A Landau-level droplet of ten bosons at L = 23 with V₀ and V₂ repulsion: bounds from smaller clusters

Ten bosons in the plane are restricted to one Landau level, with orbitals of angular momentum 0, 1, 2, … and total angular momentum L = 23, which leaves 984 states. A pair of relative angular momentum m (even) has the energy V_m = 1 at m = 0, 0.5 at m = 2 and 0 beyond. Bound the least interaction energy E.

After allowing for any numerical error, bounds are rounded outwards (lower ones down, upper ones up). Gaps come from the printed numbers.

The energy is Σ V_m n_m, where n_m ≥ 0 is the mean number of pairs with that m, so conditions on the n_m bound it from below. The m of the 45 pairs sum to 10/2 times the part of L that isn't in the centre of mass, so Σ m n_m ≤ 10·23/2 = 115, a mean m ≤ 23/9. The optimum, on the convex hull of V_m, is n₀ = 16.25 and n₄ = 28.75, with V₀ = 1 and V₄ = 0, so E ≥ 16.25·1 + 28.75·0 → 16.25.

The guiding-centre structure factor at wave number √x is a mean square. Averaged over directions, that says S(x) = 5 exp(x/2) + Σ n_m L_m(x) ≥ 0, with Laguerre's L_m. That optimum satisfies this at all 19 points tried, so nothing is gained.

Clusters give another bound. Let e_k(M) be the least energy of k particles with angular momentum M. Any k of the ten have the same energy per pair as the whole, and a mean internal M ≤ 23(k − 1)/9, so the lower convex hull of e_k over all M ≤ 23 bounds that energy. Only M near the mean are listed, but the hull also takes in the others, bounded by diagonalization or by the hull for k − 1.
k = 3, mean M ≤ 46/9: for M = 1 to 10, e₃ ≥ 3, 2.25, 1.875, 1.5, 1.125, 0.75, 0.7499, 0.7499, 0.2078, 0.2078. The one internal state at M = 0 has 3 V₀. The hull rests on M = 0 and 6, so E ≥ (45/3)·[(4/27)·3 + (23/27)·0.75] ≥ 16.25.
k = 4, mean M ≤ 23/3: for M = 3 to 12, e₄ ≥ 4.5, 4, 3.5, 3, 2.5, 2, 1.9999, 1.5463, 1.4878, 1.1506. The hull rests on M = 0 and 8, so E ≥ (45/6)·[(1/24)·6 + (23/24)·2] ≥ 16.25.
k = 5, mean M ≤ 92/9: for M = 6 to 15, e₅ ≥ 6.25, 5.625, 5, 4.375, 3.75, 3.6486, 3.5615, 2.8103, 2.7419, 2.4804. The hull rests on M = 10 and 13, so E ≥ (45/10)·[(25/27)·3.75 + (2/27)·2.8103] ≥ 16.56.
k = 6, mean M ≤ 115/9: for M = 8 to 17, e₆ ≥ 9, 8.25, 7.5, 6.75, 6, 5.9999, 5.3725, 4.9682, 4.6264, 4.6264. The hull rests on M = 12 and 15, so E ≥ (45/15)·[(20/27)·6 + (7/27)·4.9682] ≥ 17.19.
k = 7, mean M ≤ 46/3: for M = 11 to 20, e₇ ≥ 11.375, 10.5, 9.625, 8.75, 8.7043, 8.1826, 7.4759, 7.2391, 6.7685, 6.64. The hull rests on M = 14 and 17, so E ≥ (45/21)·[(5/9)·8.75 + (4/9)·7.4759] ≥ 17.53.
k = 8, mean M ≤ 161/9: for M = 13 to 22, e₈ ≥ 15, 14, 13, 12, 11.9999, 11.2703, 10.5961, 10.1737, 10.0173, 9.2621. The hull rests on M = 16 and 19, so E ≥ (45/28)·[(10/27)·12 + (17/27)·10.5961] ≥ 17.86.

From above, the best single configuration, in the orbitals 2⁹ 5¹ (exponents are occupations), has n₀, n₂, …, n₁₄ ≈ 16.45, 9.14, 15.61, 3.80, 0, 0, 0, 0 and, from all its unrounded n_m, E ≤ 21.03. Diagonalization gives 13.63, 9.25, 18.65, 2.94, 0.52, 0.01, 5×10⁻⁵, 5×10⁻⁸ and E ≤ 18.26.
bound | largest matrix | E ≥ | gap/18.26 | time
pairs | 1 | 16.25 | 11% | –
pairs and S(x) | 1 | 16.25 | 11% | 4 ms
k = 3 | 14 | 16.25 | 11% | 9 ms
k = 4 | 34 | 16.25 | 11% | 8 ms
k = 5 | 221 | 16.56 | 9.3% | 40 ms
k = 6 | 454 | 17.19 | 5.9% | 0.1 s
k = 7 | 364 | 17.53 | 4.0% | 50 ms
k = 8 | 764 | 17.86 | 2.2% | 0.3 s

For L = 20 to 25, the best of these methods, rerun at each L, put E in [20.00, 20.01], [19.03, 20.01], [18.45, 19.20], [17.86, 18.26], [17.28, 17.77], [16.71, 17.39]. So it falls strictly on reaching L = 23 and 24, where the lowest state can't be a centre-of-mass excitation.